Delsarte–Yudin bounds for 53 axes on ℝP² with the Riesz repulsion 1/r⁴

N = 53 undirected axes in ℝ³ act as classical particles. Two at an angle θ have the distance r = sin θ. The energy E sums 1/r⁴ over all 1378 pairs, and E₀ is its minimum.

Bounds are rounded outwards (lower ones down, upper ones up). Gaps come from the printed bounds.

With t = cos²θ, a pair has f(t) = 1/(1 − t)². The zonal polynomials of ℝP² are P₁ = (3t − 1)/2, P₂ = (35t² − 30t + 3)/8, P₃ = (231t³ − 315t² + 105t − 5)/16, P₄ = (6435t⁴ − 12012t³ + 6930t² − 1260t + 35)/128, P₅ = (46189t⁵ − 109395t⁴ + 90090t³ − 30030t² + 3465t − 63)/256, … By the addition theorem, each structure factor S_k = 1 + (2/53) Σ_pairs P_k(t) is a sum of squares. For h = Σ c_k P_k,
E = 1404.5 c₀ − 26.5 h(1) + Σ_pairs (f − h) + 26.5 Σ_(k≥1) c_k S_k,
so E₀ ≥ 1404.5 c₀ − 26.5 h(1) if h ≤ f and c₁, c₂, … ≥ 0.

Where should h touch f? The uniform moments are ⟨t^j⟩ = 1/3, 1/5, 1/7, 1/9, 1/11, 1/13, 1/15, 1/17, 1/19, … If S₁ to S_m vanished, a particle's 52 partners would have Σ t^j = 53⟨t^j⟩ − 1 = 50/3, 48/5, 46/7, 44/9, 42/11, 40/13, 38/15, 36/17, 34/19, … up to j = m. Rule m, the Gauss or Radau quadrature for these sums, puts w partners at each root t of a polynomial. As f's derivatives are nonnegative, its Hermite interpolant there is an h ≤ f. Each has c_k ≥ 0, and proves E₀ ≥ 26.5 Σ w f. The last column is the rule's own 1 + Σ w P_(m+1)(t), which no real configuration can make negative. All entries are calculated from the unrounded t and w.
m | polynomial | t (w) | f(t) | lower bound | S_(m+1)
1 | 78t − 25 | 0.321 (52) | 2.166 | 2984 | −19
2 | t(125t − 72) | 0 (23.06), 0.576 (28.94) | 1.000, 5.562 | 4876 | −15
3 | 1645t² − 1350t + 129 | 0.110 (33.79), 0.710 (18.21) | 1.264, 11.91 | 6880 | −13
4 | t(2709t² − 2870t + 585) | 0 (14.69), 0.275 (24.75), 0.784 (12.56) | 1.000, 1.905, 21.43 | 8773 | −10
5 | 4389t³ − 5670t² + 1785t − 80 | 0.054 (24.05), 0.412 (18.62), 0.826 (9.33) | 1.116, 2.891, 33.20 | 10347 | −8.5
6 | t(6864t³ − 10395t² + 4410t − 455) | 0 (10.65), 0.152 (19.49), 0.511 (14.43), 0.851 (7.43) | 1.000, 1.392, 4.183, 45.01 | 11458 | −6.4
7 | 160875t⁴ − 276276t³ + 145530t² − 23940t + 595 | 0.030 (18.17), 0.248 (15.84), 0.576 (11.61), 0.864 (6.38) | 1.063, 1.766, 5.563, 53.85 | 12069 | −3.6
8 | t(206635t⁴ − 386100t³ + 234234t² − 50820t + 2835) | 0 (7.78), 0.084 (14.97), 0.310 (13.16), 0.606 (10.1), 0.868 (5.99) | 1.000, 1.192, 2.103, 6.441, 57.46 | 12263 | 1.3
At m = 9, 184756t⁵ − 328185t⁴ + 180180t³ − 30030t² + 63 has a root outside (0, 1). Rule 8 has S₁₀ = 11, S₁₁ = −4.8, S₁₂ = 0.21, S₁₃ = 0.28, S₁₄ = 0.54.

For an explicit h of degree 4, round the nodes to 0, 0.3, 0.3, 0.8, 0.8 (doubled where h is tangent). Calculated unrounded and shown to 4 decimals, f's divided differences are
order 0: 1, 2.0408, 2.0408, 25, 25
order 1: 3.4694, 5.8309, 45.9184, 250
order 2: 7.8717, 80.1749, 408.1633
order 3: 90.379, 655.9767
order 4: 706.9971
h = 1 + 3.4694t + 7.8717t(t − 0.3) + 90.379t(t − 0.3)² + 706.9971t(t − 0.3)²(t − 0.8)
= 1 − 41.6618t + 356.6327t² − 899.4169t³ + 706.9971t⁴
= 8.5064 + 33.3772 P₁ + 38.492 P₂ + 29.1124 P₃ + 14.063 P₄.
Here f − h = t(t − 0.3)²(t − 0.8)² f⁽⁵⁾(ξ)/120 ≥ 0, h(1) = 123.551 and E₀ ≥ 8673.

Rule 8 violates S₁₁ ≥ 0. Linear programs go further, with h ≤ f proved in interval arithmetic.
degree | k > 8 held at S_k ≈ 0 | nearest shells t (w) with w ≥ 0.01, uncertified | lower bound | next S_k ≤ −0.002 (k ≤ 26) | seconds
11 | 11 | 0.322 (12.4), 0.609 (9.89), 0.868 (5.96) | 12277 | S₁₂ = −4.9 | 0.04
12 | 11, 12 | 0.356 (9.55), 0.616 (9.43), 0.869 (5.91) | 12295 | S₁₃ = −4.6 | 0.04
13 | 11, 12, 13 | 0.435 (5.24), 0.626 (8.48), 0.869 (5.85) | 12315 | S₁₄ = −3.8 | 0.04
14 | 11, 12, 13, 14 | 0.51 (4.98), 0.641 (6.75), 0.87 (5.79) | 12332 | S₁₅ = −2.6 | 0.08
26 | 11, 12, 13, 14, 15, 16, 21, 22, 23 | 0.552 (6.08), 0.659 (4.82), 0.87 (5.75) | 12341 | – | 0.1

The best of 1000 numerical descents has, numerically, the point group C2h, 30 kinds of site and the Delaunay coordinations 5 (×8), 6 (×43), 7 (×2), with t from 7×10⁻⁷ to 0.893. Its verified energy gives 12341 ≤ E₀ ≤ 12506. Relative to the upper bound, the gap is 76% at degree 1, 61% at 2, 45% at 3, 30% at 4, 17% at 5, 8.4% at 6, 3.5% at 7, 1.9% at 8, 1.8% at 11, 1.7% at 12, 1.5% at 13, 1.4% at 14 and 1.3% at 26.

Of the remaining gap of 165, Σ (f − h) supplies 52.8% (all shares are uncertified, and from unrounded values). Here the trial's pairs are assigned to the relaxed optimum's nearest shell in t, for the first 7 of 9:
r | partners, relaxed | partners, trial | share of gap
0.360 | 5.75 | 6.15 | 50.0%
0.584 | 4.82 | 4.3 | 2.2%
0.670 | 6.08 | 6.42 | 0.4%
0.816 | 8.49 | 7.25 | 0.2%
0.888 | 6.23 | 7.25 | under 0.1%
0.940 | 2.27 | 3.4 | under 0.1%
0.963 | 8.31 | 5.36 | under 0.1%
The S_k supply 47.2%, with 10.6% from those that the next table leaves out. Forbidding P_k at degree 26 adds the last column to the relative gap. A 0 means zero within the solvers' tolerance.
k | c_k | relaxed S_k | trial S_k | share of gap | loss
1 | 67.2 | 0 | 8.8×10⁻⁵ | 0.1% | 86%
2 | 88.9 | 0 | 0.0023 | 3.3% | 71%
6 | 27.1 | 0 | 0.0055 | 2.4% | 13%
7 | 11.8 | 0 | 0.023 | 4.4% | 6.1%
8 | 3.19 | 0 | 0.068 | 3.5% | 1.9%
9 | 0 | 3.2 | 4.1 | 0% | 0
10 | 0 | 5.0 | 3.0 | 0% | 0
11 | 0.969 | 0 | 0.45 | 7.1% | 0.39%
12 | 1.56 | 0 | 0.37 | 9.3% | 0.32%
13 | 1.44 | 0 | 0.28 | 6.5% | 0.26%

No slack term can exceed the gap, so a ground state has every r ≥ 0.22 (by interval bounds on the last f − h; the trial's least is 0.328) and S₁ ≤ 165/(26.5c₁) ≤ 0.093.